Spectral gap of a quantum graph with eight vertices and 15 wires

The wires are AC, AE, AF, BF, BH, CD, CF, DE, DH, EG, EH, FG, GH of length 1; AB, DG of length 2. The Hamiltonian is −d²/dx², with ψ continuous and outgoing slopes that add up to zero at each vertex, so λ₁ = 0. Bound the gap λ₂. How far does it fall when a wire is cut at its midpoint?

Bounds are rounded outwards (lower ones down, upper ones up). Percentages and ratios come from the printed bounds.

No single cut disconnects the graph, so rearrangement compares it with a ring of the same length 17: λ₂ ≥ 4π²/289 ≥ 0.136.

From above, take ψ linear on each wire, with A = 11, B = 11, C = 6, D = −10, E = −7, F = 9, G = −9, H = −7.

wire | ℓ | ∫ψ′² | ∫ψ | ∫ψ²
AB | 2 | 0 | 22 | 242
AC | 1 | 25 | 17/2 | 223/3
AE | 1 | 324 | 2 | 31
AF | 1 | 4 | 10 | 301/3
BF | 1 | 4 | 10 | 301/3
BH | 1 | 324 | 2 | 31
CD | 1 | 256 | −2 | 76/3
CF | 1 | 9 | 15/2 | 57
DE | 1 | 9 | −17/2 | 73
DG | 2 | 1/2 | −19 | 542/3
DH | 1 | 9 | −17/2 | 73
EG | 1 | 4 | −8 | 193/3
EH | 1 | 0 | −7 | 49
FG | 1 | 324 | 0 | 27
GH | 1 | 4 | −8 | 193/3
all | 17 | 2593/2 | 1 | 3578/3

With its mean removed, λ₂ ≤ (2593/2)/(3578/3 − 1²/17) = 132243/121646 ≤ 1.088.

On all such functions, ∫ψ′² − 1.08∫ψ² has the diagonal (1.7, 1.06, 1.92, 1.7, 2.56, 2.56, 1.7, 2.56) and the off-diagonals −1.18 for ℓ = 1 and −0.86 for ℓ = 2. Of its pivots 1.70, 0.625, 0.531, −0.923, 17.3, 5.54, 1.10, 0.160, one is negative, so these functions' gap exceeds 1.08. The rest of a general ψ vanishes at the vertices, adds its energy without a cross term, and costs at least π²/4. By Cauchy–Schwarz, 1/λ₂ ≤ 1/1.08 + 4/π², so λ₂ ≥ 0.7511. Dividing the wires into equal elements, the same two arguments give:

length | nodes | lower | upper | width/upper | time
1 | 10 | 0.874 | 0.960 | 9.0% | 1 ms
1/2 | 27 | 0.888 | 0.909 | 2.3% | 2 ms
1/4 | 61 | 0.8909 | 0.8960 | 0.57% | 4 ms
1/8 | 129 | 0.8916 | 0.8929 | 0.15% | 10 ms

On a wire of length ℓ, a solution of energy k² is fixed by its end values, which allows an exact count. The number of levels below k² is Σ⌊kℓ/π⌋ plus the number of negative Gaussian pivots of the vertex matrix with diagonal Σ cot kℓ and off-diagonals −1/sin kℓ.

Here every kℓ is below π, so only the pivots count.

k | pivots, A to H | count
0.94437 | 1.84, 0.516, 0.380, −2.17, 15.6, 7.18, 0.942, 0.00021 | 1
0.94438 | 1.84, 0.516, 0.380, −2.17, 15.6, 7.18, 0.942, −0.00078 | 2

The count alone gives 0.891834 ≤ λ₂ ≤ 0.891854, and its lower bound is 6.6 times the first one.

A cut only removes a constraint, so it cannot raise λ₂. The same count is repeated for each wire.

cut | trial ψ at its vertices | new λ₂ ≥ | new λ₂ ≤ | change of midpoint
AE | 11, −7 | 0.56968 | 0.56969 | −36%
BH | 11, −7 | 0.51759 | 0.51760 | −42%
FG | 9, −9 | 0.57460 | 0.57461 | −36%
CD | 6, −10 | 0.56879 | 0.56880 | −36%
AC | 11, 6 | 0.79191 | 0.79192 | −11%
CF | 6, 9 | 0.84992 | 0.84993 | −4.7%
DE | −10, −7 | 0.85056 | 0.85058 | −4.6%
DH | −10, −7 | 0.82640 | 0.82641 | −7.3%
AF | 11, 9 | 0.86808 | 0.86809 | −2.7%
BF | 11, 9 | 0.74932 | 0.74933 | −16%
EG | −7, −9 | 0.87160 | 0.87162 | −2.3%
GH | −9, −7 | 0.86525 | 0.86526 | −3.0%
DG | −10, −9 | 0.88493 | 0.88494 | −0.77%
AB | 11, 11 | 0.79414 | 0.79415 | −11%
EH | −7, −7 | 0.89151 | 0.89153 | −0.04%

Among these, the largest fall is 42%, for BH.